Replacing the long-range repulsion in a C₁₂H₁₀ non-Kekulé diradical with two squares by a short-range lower bound

The molecule is C₁₂H₁₀, with the SMILES [CH2]C=CC1=CC(C2=CC=C2[CH2])=C1. Its 12 carbons, numbered in that order, have one π orbital each, and the 13 bonds are 1–2–…–11, 4–12, 6–12 and 7–10. The Hamiltonian is H = −t Σ hᵢⱼ + U Σ nᵢ↑nᵢ↓ + Σ Vᵢⱼ(nᵢ − 1)(nⱼ − 1), where hᵢⱼ = Σσ (c†ᵢσ cⱼσ + h.c.) hops along a bond. Here t = 2.4 eV and U = 11.13 eV. The geometry is idealized as flat, with bonds of 1.4 Å, regular rings, radial bonds from the rings and 120° angles in the chains; 1–2–3–4, 2–3–4–12 and 5–6–7–10 are trans. The last sum has each pair of atoms once. At r Å apart, Vᵢⱼ is the Mataga–Nishimoto form U/(1 + Ur/14.4) rounded to 0.01 eV, which at the shortest distances gives 5.35 eV at 1.40 Å, 4.40 eV at 1.98 Å and 3.87 eV at 2.425 Å.

E₀ is the lowest energy of this finite Pariser–Parr–Pople model with 12 π electrons. How much of the repulsion can a short-range model keep, while staying below it as an operator?

Bounds are rounded outwards (lower ones down, upper ones up), and the uniform repulsion W is rounded down. Errors come from the printed numbers.

Up to one-body terms the repulsion is ½Σᵢⱼ Vᵢⱼnᵢnⱼ, with Vᵢᵢ = U. Some of its rows are:
atom 1: 11.13, 5.35, 3.87, 2.88, 2.49, 2.09, 1.74, 1.57, 1.41, 1.52, 1.45, 2.29
atom 2: 5.35, 11.13, 5.35, 3.87, 3.28, 2.59, 2.09, 1.85, 1.63, 1.77, 1.66, 2.83
atom 3: 3.87, 5.35, 11.13, 5.35, 3.71, 3.08, 2.37, 2.01, 1.79, 2.01, 1.91, 3.71
atom 4: 2.88, 3.87, 5.35, 11.13, 5.35, 4.40, 3.08, 2.49, 2.16, 2.49, 2.30, 5.35
atom 5: 2.49, 3.28, 3.71, 5.35, 11.13, 5.35, 3.71, 3.08, 2.49, 2.76, 2.37, 4.40
atom 6: 2.09, 2.59, 3.08, 4.40, 5.35, 11.13, 5.35, 3.71, 3.08, 3.71, 3.08, 5.35

Put xᵢ = nᵢ − 1, so that Σxᵢ = 0; all eigenvalues below are on such neutral vectors. If V − W is positive semidefinite on them, dropping ½x·(V − W)x can only lower the energy. This is Onsager's argument, and it leaves the repulsion W and a one-body potential. The simpler model's ground state, tried in the full H, also gives an upper bound. A uniform on-site W can be as large as V's least eigenvalue, 4.491 eV, whose charge pattern is (−0.002, 0.07, −0.12, 0.28, −0.28, 0.48, −0.51, 0.27, −0.21, 0.38, −0.11, −0.25). With W = 4.49 eV, the dropped term's mean in H's numerical ground state is spread over V's eigenvectors as follows.

eigenvalue v | ⟨x²⟩ along it | ½(v − 4.49)⟨x²⟩
4.491 | 0.4936 | 0.0002
4.709 | 0.4620 | 0.051
5.117 | 0.4406 | 0.138
5.484 | 0.4139 | 0.206
5.782 | 0.4107 | 0.265
6.502 | 0.2834 | 0.285
6.641 | 0.2401 | 0.258
7.688 | 0.2092 | 0.335
8.975 | 0.1552 | 0.348
12.316 | 0.0832 | 0.326
18.627 | 0.0357 | 0.252

A small semidefinite program then chooses, for each of three ranges, a W that is positive semidefinite on neutral vectors and makes that mean nearly least, and V − W ⪰ 0 is checked exactly after rounding. The longest-ranged W is not shown. The table has each entry where some W isn't 0.

atom or pair | V | W on-site | W up to one bond
1 | 11.13 | 7.00 | 7.70
2 | 11.13 | 3.97 | 6.27
3 | 11.13 | 5.72 | 5.82
4 | 11.13 | 3.62 | 6.00
5 | 11.13 | 5.28 | 6.41
6 | 11.13 | 3.99 | 5.54
7 | 11.13 | 4.50 | 6.01
8 | 11.13 | 4.66 | 6.91
9 | 11.13 | 5.50 | 6.30
10 | 11.13 | 3.60 | 5.63
11 | 11.13 | 6.90 | 7.67
12 | 11.13 | 5.48 | 5.98
1–2 | 5.35 | 0 | 1.44
2–3 | 5.35 | 0 | 0.51
3–4 | 5.35 | 0 | 0.83
4–5 | 5.35 | 0 | 0.79
4–12 | 5.35 | 0 | 0.74
5–6 | 5.35 | 0 | 0.57
6–7 | 5.35 | 0 | 0.81
6–12 | 5.35 | 0 | 0.47
7–8 | 5.35 | 0 | 0.88
7–10 | 5.35 | 0 | 0.46
8–9 | 5.35 | 0 | 1.19
9–10 | 5.35 | 0 | 0.38
10–11 | 5.35 | 0 | 1.20

Each interacting model's energy is certified by Barta's inequality in Lieb's cone of spin-reflection-positive states, in about 5.7 s. The best determinant found, with Sᶻ = 1, gives −19.207 eV, which is 1.946 eV above the last row's upper bound. Errors are measured from that bound, as shares of this correlation energy.

W | largest eigenvalue of V − W | dropped term's mean in H's state | Σ⟨nᵢ↑nᵢ↓⟩ in the simpler model | E₀ ≥ | E₀ ≤ | lower bound's error
none (Hartree) | 18.63 | 9.710 | degenerate | −34.626 | – | 692%
uniform on-site | 14.14 | 2.464 | 1.94 | −23.989 | −20.688 | 146%
on-site | 13.69 | 1.844 | 1.84 | −23.254 | −20.830 | 108%
up to one bond | 10.65 | 0.824 | 1.73 | −22.050 | −21.066 | 46%
up to two bonds | 6.10 | 0.368 | 1.66 | −21.536 | −21.136 | 20%
all of V | 0.00 | 0.000 | 1.61 | −21.154 | −21.153 | –

Cutting V off in the fluctuations x, while keeping the one-body potential, isn't safe. Taking U alone or U and the bonds' Vᵢⱼ as W leaves least eigenvalues of −6.64 and −8.12 eV in V − W, and gives energies of about −14.754 and −21.117 eV, both above E₀.